A quantum dot of 21 unit cubes in three layers

Layer 1:
· · A · ·
B C D E F
G H · I ·

Layer 2:
· · J K ·
· L M N ·
O P Q R ·

Layer 3:
· · · · ·
· S T U ·
· · · · ·

Layers are stacked along z, with x to the right and y up the page. Bound the lowest eigenvalue λ of the continuum −∇² in the union of A to U, with ψ = 0 on its surface. Then bound the probabilities of some well-occupied cubes.

Bounds, including those on probabilities, are rounded outwards (lower ones down, upper ones up). Gaps and the probabilities' ranges come from the printed bounds.

Enlarging the dot lowers λ, so the enclosing 5×3×3 box gives λ ≥ π²(1/25 + 1/9 + 1/9) ≥ 2.588. The ball of the same volume 21, with a radius just under 1.7115, lies lower too (Faber–Krahn), so λ ≥ π²/1.7115² ≥ 3.369. Along a wall-to-wall chord of length ℓ, the kinetic energy is at least π²/ℓ² per unit probability. Summed over the axis-parallel chords through a point, 1/ℓ² is 1/9 + 1/9 + 1/9 = 1/3 in M and N; 1/25 + 1/9 + 1/4 = 361/900 in C, D and E; 1/16 + 1/9 + 1/4 = 61/144 in R; 1/9 + 1/9 + 1/4 = 17/36 in L; 1/16 + 1/4 + 1/4 = 9/16 in P; 1/9 + 1/4 + 1/4 = 11/18 in J; and no less in A, B, F, G, H, I, K, O, Q, S, T and U. So λ ≥ π²/3 ≥ 3.289.

A plane section, which costs at least its own lowest level (certified separately), can replace two of the chords. Each cube then pays for its section and for the chord normal to it.

normal | sections and their lower bounds | a cheapest cube | λ ≥
x | ADJMQT, EIKNRU 4.31; CHLPS 4.69; BGO 9.58; F 19.73 | D: 4.31 + π²/25 | 4.70
y | BCDEFLMNSTU 2.14; GHIOPQR 4.69; AJK 9.58 | M: 2.14 + π²/9 | 3.23
z | JKLMNOPQR 2.69; ABCDEFGHI 4.65; STU 10.96 | L: 2.69 + π²/9 | 3.78

The inscribed 3×1×3 box CDELMNSTU gives λ ≤ 11π²/9 ≤ 12.07. A better trial state mixes the normalized ground states of four boxes, each extended by zero: u₁ on CDELMNSTU (3×1×3, level 12.07), u₂ on JKMNQR (2×3×1, level 13.44), u₃ on LMNPQR (3×2×1, level 13.44) and u₄ on ADJM (1×2×2, level 14.81). Where they overlap, (∫uᵢuⱼ, ∫∇uᵢ·∇uⱼ) is (0.415, 1.37) for u₁u₂; (0.429, 2.01) for u₁u₃; (0.348, 1.63) for u₁u₄; (0.656, 7.92) for u₂u₃; (0.291, 1.77) for u₂u₄; (0.136, 0.151) for u₃u₄. These are rounded to the safe side, and ψ = 10u₁ + 5u₂ + 4u₃ + 5u₄ has ∫ψ² ≥ 322.85 and ∫|∇ψ|² ≤ 3000.43, so λ ≤ 9.294.

Hersch's method gives each shared face its own number p, and adds p∫ψ² over that face to the energy on one side and −p∫ψ² on the other, which changes nothing in total. Each cube then separates into intervals with these Robin coefficients at their ends (∞ at walls), and λ is at least the lowest cube's level. The table gives each interval's two coefficients and its ground state, with rounded constants and coordinates measured within the cube, and adds up the exact levels, each rounded down.

cube | x ends: ground state | y | z | level ≥
A | (∞, ∞): sin(πx) | (−2, ∞): sinh(1.92(1−y)) | (∞, −1): z | 9.86 − 3.67 = 6.19
B | (∞, −1.9): sinh(1.80x) | (−1.1, ∞): sinh(0.553(1−y)) | (∞, ∞): sin(πz) | −3.24 − 0.31 + 9.86 = 6.31
C | (1.9, −0.5): sin(0.552x + 0.28) | (0.8, ∞): sin(1.96(1−y)) | (∞, −0.2): sin(1.43z) | 0.30 + 3.83 + 2.05 = 6.18
D | (0.5, 0.4): cos(0.914x − 0.50) | (∞, 2): sin(2.29y) | (∞, −1): z | 0.83 + 5.23 = 6.06
E | (−0.4, 3.7): sin(0.916(1−x) + 0.24) | (1.8, ∞): sin(2.25(1−y)) | (∞, −0.9): sin(0.542z) | 0.83 + 5.04 + 0.29 = 6.16
F | (−3.7, ∞): sinh(3.70(1−x)) | (∞, ∞): sin(πy) | (∞, ∞): sin(πz) | −13.66 + 9.86 + 9.86 = 6.06
G | (∞, −1.5): sinh(1.29x) | (∞, 1.1): sin(2.06y) | (∞, 0.8): sin(1.96z) | −1.66 + 4.24 + 3.83 = 6.41
H | (1.5, ∞): sin(2.17(1−x)) | (∞, −0.8): sin(0.759y) | (∞, −0.7): sin(0.921z) | 4.72 + 0.57 + 0.84 = 6.13
I | (∞, ∞): sin(πx) | (∞, −1.8): sinh(1.68y) | (∞, −1.2): sinh(0.790z) | 9.86 − 2.82 − 0.63 = 6.41
J | (∞, 1.3): sin(2.12x) | (−1.7, ∞): sinh(1.55(1−y)) | (1, ∞): sin(2.03(1−z)) | 4.49 − 2.42 + 4.11 = 6.18
K | (−1.3, ∞): sinh(0.978(1−x)) | (−1.7, ∞): sinh(1.55(1−y)) | (∞, ∞): sin(πz) | −0.96 − 2.42 + 9.86 = 6.48
L | (∞, −0.7): sin(0.921x) | (0.8, ∞): sin(1.96(1−y)) | (0.2, 2.1): sin(1.21(1−z) + 0.52) | 0.84 + 3.83 + 1.46 = 6.13
M | (0.7, 0.5): cos(1.04x − 0.59) | (1.8, 1.7): cos(1.64y − 0.83) | (1, 2.2): cos(1.54z − 0.58) | 1.08 + 2.67 + 2.36 = 6.11
N | (−0.5, ∞): sin(1.17(1−x)) | (1.4, 1.7): cos(1.56y − 0.73) | (0.9, 2.3): sin(1.52(1−z) + 0.58) | 1.35 + 2.43 + 2.31 = 6.09
O | (∞, −2.1): sinh(2.03x) | (∞, ∞): sin(πy) | (−0.8, ∞): sin(0.759(1−z)) | −4.12 + 9.86 + 0.57 = 6.31
P | (2.1, 0.5): sin(1.35x + 0.57) | (∞, −0.8): sin(0.759y) | (0.7, ∞): sin(1.92(1−z)) | 1.82 + 0.57 + 3.68 = 6.07
Q | (−0.5, −0.3): cosh(0.932(1−x) − 0.33) | (∞, −1.8): sinh(1.68y) | (∞, ∞): sin(πz) | −0.87 − 2.82 + 9.86 = 6.17
R | (0.3, ∞): sin(1.74(1−x)) | (∞, −1.4): sinh(1.14y) | (1.2, ∞): sin(2.09(1−z)) | 3.03 − 1.31 + 4.37 = 6.09
S | (∞, −0.8): sin(0.759x) | (∞, ∞): sin(πy) | (−2.1, ∞): sinh(2.03(1−z)) | 0.57 + 9.86 − 4.12 = 6.31
T | (0.8, 0.5): cos(1.08x − 0.64) | (∞, ∞): sin(πy) | (−2.2, ∞): sinh(2.14(1−z)) | 1.15 + 9.86 − 4.58 = 6.43
U | (−0.5, ∞): sin(1.17(1−x)) | (∞, ∞): sin(πy) | (−2.3, ∞): sinh(2.25(1−z)) | 1.35 + 9.86 − 5.06 = 6.15

Hence λ ≥ 6.06, set by D and F, which beats the planes' 4.70. Subdividing tightens this. Each row below uses the optimal p on its grid for the lower bound, and Rayleigh–Ritz with piecewise triquadratic functions for the upper one. Graded parts grow as 1:3:5 from both ends.

parts per side | numbers p | functions | lower | upper | gap/upper | time
1 | 32 | 65 | 6.15 | 7.50 | 18% | 9 ms
2 equal | 380 | 891 | 6.45 | 7.34 | 12% | 50 ms
4 equal | 3536 | 8855 | 6.80 | 7.25 | 6.2% | 0.9 s
4 graded | 3536 | 8855 | 6.92 | 7.22 | 4.2% | 0.7 s
6 graded | 12492 | 31955 | 7.04 | 7.20 | 2.2% | 10 s

Add a potential ±v where the ground state has probability P. As a trial state it gives λ(±v) ≤ λ ± vP, so with λ ≤ 7.20, Hersch's lower bounds on λ(+v) and λ(−v) confine P.

place | v | λ(+v) ≥ | λ(−v) ≥ | proved range of P | best trial state
M | 5 | 8.23 | 4.72 | 20.6% to 49.6% | 35.8%
N | 5 | 7.39 | 5.63 | 3.8% to 31.4% | 15.7%
D | 5 | 7.25 | 6.19 | 1.0% to 20.2% | 9.2%